Testing six moments of three qubits

X, Y, Z are Pauli matrices. Does any state have these means?
  (a) ⟨X₂⟩ = 0.1, ⟨Z₃⟩ = −0.1, ⟨X₂X₃⟩ = 0.3, ⟨X₂Z₃⟩ = −0.5, ⟨Y₁Y₂X₃⟩ = 0.5, ⟨Y₁Z₂Y₃⟩ = 0.9
  (b) ⟨X₂⟩ = 0.9, ⟨Z₃⟩ = −0.1, ⟨X₂X₃⟩ = −0.2, ⟨X₂Z₃⟩ = −0.2, ⟨Y₁Y₂X₃⟩ = −0.5, ⟨Y₁Z₂Y₃⟩ = 0.4
  (c) ⟨X₂⟩ = 0.8, ⟨Z₃⟩ = 0.9, ⟨X₂X₃⟩ = 0, ⟨X₂Z₃⟩ = 0.8, ⟨Y₁Y₂X₃⟩ = −0.4, ⟨Y₁Z₂Y₃⟩ = 0.5
  (d) ⟨X₂⟩ = −0.4, ⟨Z₃⟩ = −0.8, ⟨X₂X₃⟩ = 0.2, ⟨X₂Z₃⟩ = 0.4, ⟨Y₁Y₂X₃⟩ = 0, ⟨Y₁Z₂Y₃⟩ = −0.4

(a) For A = x₁ + x₂·iY₁Z₂ + x₃·X₂X₃ + x₄·iY₃ + x₅·iX₂Y₃ with real x, every state has ⟨A†A⟩ = xᵀMx ≥ 0. Here Mᵢⱼ is the real part of ⟨Oᵢ†Oⱼ⟩, for the operators O in A:
  M₁₁ = 1; M₁₂ = 0; M₁₃ = ⟨X₂X₃⟩; M₁₄ = 0; M₁₅ = 0
  M₂₂ = 1; M₂₃ = ⟨Y₁Y₂X₃⟩; M₂₄ = ⟨Y₁Z₂Y₃⟩; M₂₅ = 0
  M₃₃ = 1; M₃₄ = −⟨X₂Z₃⟩; M₃₅ = −⟨Z₃⟩
  M₄₄ = 1; M₄₅ = ⟨X₂⟩
  M₅₅ = 1
With the given numbers, M = [[1, 0, 0.3, 0, 0], [0, 1, 0.5, 0.9, 0], [0.3, 0.5, 1, 0.5, 0.1], [0, 0.9, 0.5, 1, 0.1], [0, 0, 0.1, 0.1, 1]]. No principal 2 × 2 minor is negative. Completing squares,
  10xᵀMx = (1/10)(10x₁ + 3x₃)² + (1/10)(10x₂ + 5x₃ + 9x₄)² + (1/10)(x₃ + x₄ + 10x₅)² + (1/45)(2x₃ + 9x₄)² + (577/90)x₃².

No square has a negative coefficient, which proves nothing by itself. But the means are those of 2|↑↑↑⟩ − |↑↑↓⟩ − |↑↓↑⟩ − 2|↓↑↑⟩ − 3|↓↑↓⟩ − |↓↓↓⟩ (with Z = 1 on ↑), of squared norm 20.

(b) With the given numbers, M = [[1, 0, −0.2, 0, 0], [0, 1, −0.5, 0.4, 0], [−0.2, −0.5, 1, 0.2, 0.1], [0, 0.4, 0.2, 1, 0.9], [0, 0, 0.1, 0.9, 1]]. Completing squares,
  10xᵀMx = (2/5)(5x₁ − x₃)² + (1/10)(10x₂ − 5x₃ + 4x₄)² + (1/10)(x₃ + 9x₄ + 10x₅)² + (1/30)(31x₃ + 3x₄)² − (751/30)x₃².

The squared forms are independent, so a negative coefficient makes xᵀMx negative for some x, and no state has these means. For example, A = iY₁Z₂ + X₂X₃ − 2iY₃ + 2iX₂Y₃ demands 10 + 2⟨Y₁Y₂X₃⟩ − 4⟨Y₁Z₂Y₃⟩ + 4⟨X₂Z₃⟩ − 4⟨Z₃⟩ − 8⟨X₂⟩ ≥ 0, but 10 + 2·(−0.5) − 4·0.4 + 4·(−0.2) − 4·(−0.1) − 8·0.9 = −0.2.

(c) With the given numbers, M = [[1, 0, 0, 0, 0], [0, 1, −0.4, 0.5, 0], [0, −0.4, 1, −0.8, −0.9], [0, 0.5, −0.8, 1, 0.8], [0, 0, −0.9, 0.8, 1]]. Completing squares,
  10xᵀMx = 10x₁² + (1/10)(10x₂ − 4x₃ + 5x₄)² + (1/10)(−9x₃ + 8x₄ + 10x₅)² + (3/10)(x₃ + 4x₄)² − (37/10)x₄².

No state has these means: A = 2iY₁Z₂ + 3X₂X₃ − 2iY₃ + 4iX₂Y₃ demands 33 + 12⟨Y₁Y₂X₃⟩ − 8⟨Y₁Z₂Y₃⟩ + 12⟨X₂Z₃⟩ − 24⟨Z₃⟩ − 16⟨X₂⟩ ≥ 0, but 33 + 12·(−0.4) − 8·0.5 + 12·0.8 − 24·0.9 − 16·0.8 = −0.6.

(d) With the given numbers, M = [[1, 0, 0.2, 0, 0], [0, 1, 0, −0.4, 0], [0.2, 0, 1, −0.4, 0.8], [0, −0.4, −0.4, 1, −0.4], [0, 0, 0.8, −0.4, 1]]. Completing squares,
  5xᵀMx = (1/5)(5x₁ + x₃)² + (1/5)(5x₂ − 2x₄)² + (1/5)(4x₃ − 2x₄ + 5x₅)² + (1/10)(4x₃ − x₄)² + (33/10)x₄².

The means pass, and are those of |↑↑↓⟩ + |↑↓↑⟩ − 2|↑↓↓⟩ − 2|↓↓↓⟩, of squared norm 10.